The lowest band of a two-dimensional electron in a stepped magnetic field

H = −∂²/∂x² + (−i∂/∂y − A(x))² acts in the continuum plane. The field B = A′ is 1 for x < 0, 0 for 0 < x < 2 and 1 for x > 2, and A(0) = 0. Enclose E, the bottom of the spectrum.

Bounds are rounded outwards (lower ones down, upper ones up), and the least values of G and the parabolas' minima are rounded down. Gaps come from the printed numbers.

Here A = x, 0 and x − 2 in turn. For ψ = e^(iky)f(x), the potential for f is (A − k)², with lowest level E(k). The commutator of the two velocities gives H ≥ B ≥ 0. Keeping some kinetic energy, H ≥ −0.5775∂²/∂x² + 0.65B, a potential with steps 0.65, 0 and 0.65 whose spectrum starts above 0.338.

From above, take f = 8 + 2x − x² on −2 < x < 4, and 0 elsewhere.
x | ∫f² | ∫f′² | ∫Af² | ∫A²f²
−2 to 0 | 272/5 | 104/3 | −464/15 | 2816/105
0 to 2 | 752/5 | 8/3 | 0 | 0
2 to 4 | 272/5 | 104/3 | 464/15 | 2816/105
The best k is ⟨A⟩ = 0, with energy 0.2778 + 0.2069 − 0, so E ≤ 0.485.

At k = 0, for any continuous F, expanding ∫(f′ + Ff)² ≥ 0 bounds E(k) by the least of G = F′ − F² + A².
x | F | G | least
below −1 | −0.32 + 0.9x | 0.7976 + 0.576x + 0.19x² | 0.361
−1 to −0.75 | −0.38 + 0.84x | 0.6956 + 0.6384x + 0.2944x² | 0.351
−0.75 to −0.5 | −0.38 + 0.84x | 0.6956 + 0.6384x + 0.2944x² | 0.382
−0.5 to −0.25 | −0.42 + 0.76x | 0.5836 + 0.6384x + 0.4224x² | 0.370
−0.25 to 0 | −0.44 + 0.68x | 0.4864 + 0.5984x + 0.5376x² | 0.370
0 to 0.25 | −0.44 + 0.56x | 0.3664 + 0.4928x − 0.3136x² | 0.366
0.25 to 0.5 | −0.41 + 0.44x | 0.2719 + 0.3608x − 0.1936x² | 0.350
0.5 to 0.75 | −0.39 + 0.4x | 0.2479 + 0.312x − 0.16x² | 0.363
0.75 to 1 | −0.36 + 0.36x | 0.2304 + 0.2592x − 0.1296x² | 0.351
1 to 1.25 | −0.36 + 0.36x | 0.2304 + 0.2592x − 0.1296x² | 0.351
1.25 to 1.5 | −0.41 + 0.4x | 0.2319 + 0.328x − 0.16x² | 0.363
1.5 to 1.75 | −0.47 + 0.44x | 0.2191 + 0.4136x − 0.1936x² | 0.350
1.75 to 2 | −0.68 + 0.56x | 0.0976 + 0.7616x − 0.3136x² | 0.366
2 to 2.25 | −0.92 + 0.68x | 3.8336 − 2.7488x + 0.5376x² | 0.370
2.25 to 2.5 | −1.1 + 0.76x | 3.55 − 2.328x + 0.4224x² | 0.370
2.5 to 2.75 | −1.2 + 0.8x | 3.36 − 2.08x + 0.36x² | 0.362
2.75 to 3 | −1.2 + 0.8x | 3.36 − 2.08x + 0.36x² | 0.355
above 3 | −1.5 + 0.9x | 2.65 − 1.3x + 0.19x² | 0.426
So E(0) ≥ 0.350, against an uncertified estimate of 0.391.

Outside −2.5 ≤ k ≤ 2.5, |A − k| ≥ 2.5 for 0 ≤ x ≤ 2. Any zero of A − k then has 2.5 magnetic lengths of uniform field on each side. Cut out with Neumann ends, that oscillator starts above 0.98|B|, and the potential is higher everywhere else, so E(k) ≥ 0.98. In between, E(k) − k² is a minimum of functions linear in k, so it's concave and lies above its chords. Fine step potentials bound E(k) at each node:
k | E(k) ≥ | parabola below E back to the last node (rounded) | its minimum
−2.5 | 0.999 | – | –
−1.1 | 0.888 | k² + 3.5207k + 3.5508 | 0.451 at −1.76
−0.3 | 0.450 | k² + 0.8525k + 0.6158 | 0.434 at −0.43
−0.06 | 0.393 | k² + 0.12250k + 0.39675 | 0.392 at −0.06
0 | 0.390 | k² + 0.0100k + 0.3900 | 0.389 at −0.005
0.06 | 0.393 | k² − 0.0100k + 0.3900 | 0.389 at 0.005
0.3 | 0.450 | k² − 0.12250k + 0.39675 | 0.392 at 0.06
1.1 | 0.888 | k² − 0.8525k + 0.6158 | 0.434 at 0.43
2.5 | 0.999 | k² − 3.5207k + 3.5508 | 0.451 at 1.76
The weakest stretch, −0.06 to 0, gives E ≥ 0.389.

Finite elements at k = 0 give E ≤ 0.390742. Adding nodes where the bound is weakest, with each E(k) bounded to five places:
nodes | weakest k | lower | gap/max abs(B) | seconds
2 | 0.00 | −5.3 | 5.7 | 0.9
4 | 1.13 | −0.9 | 1.3 | 1
7 | −0.05 | 0.3881 | 0.0026 | 2
11 | −0.002 | 0.390716 | 2.6e-5 | 3
With 11 nodes, the parabolas stay above the unrounded upper bound outside [−0.01, 0.01], so any minimizing k lies there.

At k = 0, ⟨x⟩ ≈ 1.00, ⟨(A − k)²⟩ ≈ 0.120 and E″ ≈ 1.4, and the regions hold 0.1594, 0.6812 and 0.1594 of the state (uncertified). The band dips at least 0.609 below the bulk Landau level 1.